Three protons and five neutrons in the 0f7/2 shell with a delta force: bounds on the lowest T = 1 level

Three protons and five neutrons occupy one j = 7/2 orbit, a finite basis of 16 states, as in the simplest model of ⁴⁸V on a ⁴⁰Ca core. In MeV,
H = −2 n₀ − 1.05 n₁ − 0.48 n₂ − 0.49 n₃ − 0.23 n₄ − 0.47 n₅ − 0.12 n₆ − 0.82 n₇,
where n_J counts the pairs of angular momentum J = 0, …, 7 (isospin 1 for even J, 0 for odd). The pair energies are those of an attractive contact force, scaled and rounded. Bound E, the lowest of the 184 levels with isospin T = 1 and any total spin I.

Bounds are rounded outwards (lower ones down, upper ones up), and the certificate's collected terms down. Gaps and percentages come from the printed numbers.

⟨H⟩ depends only on the mean n_J ≥ 0, so minimizing it under any conditions that every state obeys bounds E from below. There are 8·7/2 = 28 pairs, so E ≥ 28·(−2) = −56. Written as a sum over pairs, T² fixes Y = n₀ + n₂ + n₄ + n₆ at T(T + 1)/2 + 3·8·6/8 = 19. These sum rules give −47.45, at n₀ = 19 and n₁ = 9.

The square of the rank-k multipole operator (k = 1, …, 7) can't be negative. Recoupled into pairs, it is G_k = 8 + 2 Σ R_k(J) n_J ≥ 0, with R_k(J) = −8(−1)^J{7/2 7/2 J; 7/2 7/2 k} (a 6j symbol). The isovector one (k ≥ 1) is G′_k = 24 + 2 (Σ_(J even) − 3 Σ_(J odd)) R_k(J) n_J ≥ 0. The SO(5) quasi-spin Casimir gives n₀ = [(8 − v)(14 − v)/4 + t(t + 1) − 2]/8 at seniority v and reduced isospin t. State counting allows (v, t) = (2, 1), (2, 0), (4, 2), (4, 1), (6, 1) and (6, 0), with n₀ = 9/4, 2, 7/4, 5/4, 1/2 and 1/4, so 1/4 ≤ n₀ ≤ 9/4.

Of these 16 inequalities the minimum violates seven. Each step imposes the violated one that raises the bound most. Only the closest runners-up are named, and bounds come from the unrounded minima.
1. Imposing n₀ ≤ 9/4 gives E ≥ −21.99, at n₀ = 9/4, n₁ = 9 and n₂ = 67/4. In its place, G₃ (which was −41) would give −29.26, G₅ (which was −31) would give −32.06 and G′₇ (which was −56) would give −32.19.
2. G₁ = 8 − (126 n₀ + 118 n₁ + 102 n₂ + 78 n₃ + 46 n₄ + 6 n₅ − 42 n₆ − 98 n₇)/63 is −40.5 there. Imposing G₁ ≥ 0 gives E ≥ −18.41, at n₀ = 9/4, n₂ = 301/24, n₆ = 101/24 and n₇ = 9. In its place, G′₇ (which was −38) would give −20.12, G₆ (which was −4.7) would give −20.45 and G₃ (which was −9.2) would give −20.72.
3. G′₁ = 24 − (126 n₀ − 354 n₁ + 102 n₂ − 234 n₃ + 46 n₄ − 18 n₅ − 42 n₆ + 294 n₇)/63 is −40 there. Imposing G′₁ ≥ 0 gives E ≥ −17.51, at n₀ = 9/4, n₁ = 35/12, n₂ = 49/6, n₆ = 103/12 and n₇ = 73/12. In its place, G₇ (which was −8.2) would give −17.55.
4. G₃ = 8 − (462 n₀ + 286 n₁ + 22 n₂ − 186 n₃ − 202 n₄ + 6 n₅ + 238 n₆ − 98 n₇)/231 is −7.15 there. Imposing G₃ ≥ 0 gives E ≥ −16.92, at n₀ = 9/4, n₁ = 35/12, n₂ = 44/9, n₄ = 59/11, n₆ ≈ 6.50 and n₇ = 73/12. In its place, G′₇ (which was −1.8) would give −17.14.
5. G′₂ = 24 + (210 n₀ − 510 n₁ + 98 n₂ − 30 n₃ − 70 n₄ + 330 n₅ − 70 n₆ − 294 n₇)/105 is −6.0 there. Imposing G′₂ ≥ 0 gives E ≥ −16.55, at n₀ = 9/4, n₁ = 211/84, n₂ = 211/42, n₄ = 36/7, n₅ ≈ 0.841, n₆ = 79/12 and n₇ ≈ 5.65.
Now all 16 hold. For a certificate, subtract the conditions with rounded multipliers, collect terms, and give all 28 pairs the lowest coefficient:
H ≥ H − 1.247 (9/4 − n₀) − 0.1809 G₁ − 0.07041 G′₁ − 0.1265 G₃ − 0.06006 G′₂ − 0.5412 (Y − 19)
≥ 1.8865 − 0.6587 n₀ − 0.6585 n₁ − 0.6584 n₂ − 0.6123 n₃ − 0.6583 n₄ − 0.6584 n₅ − 0.6584 n₆ − 0.6584 n₇
≥ 1.8865 − 28·0.6587 ≥ −16.56. The unrounded certificate, which isn't printed, proves the stronger −16.55.
Leaving out one group at a time, the linear program falls to −17.56 without seniority, to −17.30 without the G′_k and to −17.17 without the odd-rank G_k, and can spare the even-rank G_k.

Trial states in this sector bound E from above. The best T = 1 vector in 256 determinants (20 ms), with n_J ≈ 2.16, 1.05, 3.28, 1.35, 5.35, 2.37, 8.22, 4.23, gives E ≤ −14.44. The best vector's excess of 2.12 MeV over −16.56 comes from the certificate's terms (multiplier times value in the unrounded state), led by 0.06006·12.5 for G′₂ (35%), 0.07041·7.84 for G′₁ (26%), 0.1809·2.67 for G₁ (23%), 0.1265·1.09 for G₃ (7%) and 1.247·0.0927 for (9/4 − n₀) (5%).

For O of the form a†a†a† (T1) or a†a†a (T2), the three-body terms of O†O + OO† ≥ 0 cancel, which leaves 37 matrix conditions on the n_J, of size ≤ 8. Step 5 violates 19, above all T2 at rank 9/2 and isospin 1/2. That one implies −7 n₀ + 52 n₁ − 29 n₂ + 158 n₃ − 6 n₄ + 67 n₅ + 17 n₆ − 56 n₇ ≥ 0, where step 5 has −210, and this cut alone gives −16.09. With all 37, a minimum (uncertified) has n_J ≈ 2.25, 1.52, 4.76, 1.20, 4.80, 1.52, 7.19, 4.76.
conditions | E ≥ | gap | time
sum rules | −47.45 | 1108% | <1 ms
linear program | −16.55 | 71% | 1 ms
+ T1 | −15.66 | 41% | 20 ms
+ T2 | −15.56 | 38% | 40 ms
Gaps to the upper bound are shares of the 2.98 MeV of binding below −11.46, the mean energy of all T = 1 states. So −15.56 ≤ E ≤ −14.44 MeV, with the lower bound from the T2 row, whose own certificate isn't printed.

At fixed I, Σ J(J + 1) n_J is fixed too, and each spin gets its own two lower bounds and upper bound. Here are eight of them.
I | levels | linear program | + T1, T2 | E ≤
0 | 2 | −14.36 | −12.82 | −11.21
1 | 11 | −16.22 | −15.20 | −14.07
2 | 13 | −16.48 | −15.52 | −14.39
3 | 21 | −16.10 | −15.14 | −13.96
4 | 20 | −16.32 | −15.41 | −14.40
5 | 23 | −15.90 | −15.01 | −13.97
6 | 20 | −16.07 | −15.15 | −14.44
7 | 20 | −15.60 | −14.72 | −13.97
The lowest T = 1 level lies at or below −14.44. Run on all 16 possible spins, listed or not, the linear program leaves 1 ≤ I ≤ 8 for it, the least bound among the rest being −14.36 at I = 0. Adding T1 and T2 leaves 1 ≤ I ≤ 7, the least bound among the rest being −14.27 at I = 9, where only the linear program was run. The least of all the spins' bounds, at I = 2, sharpens the result to E ≥ −15.52 MeV.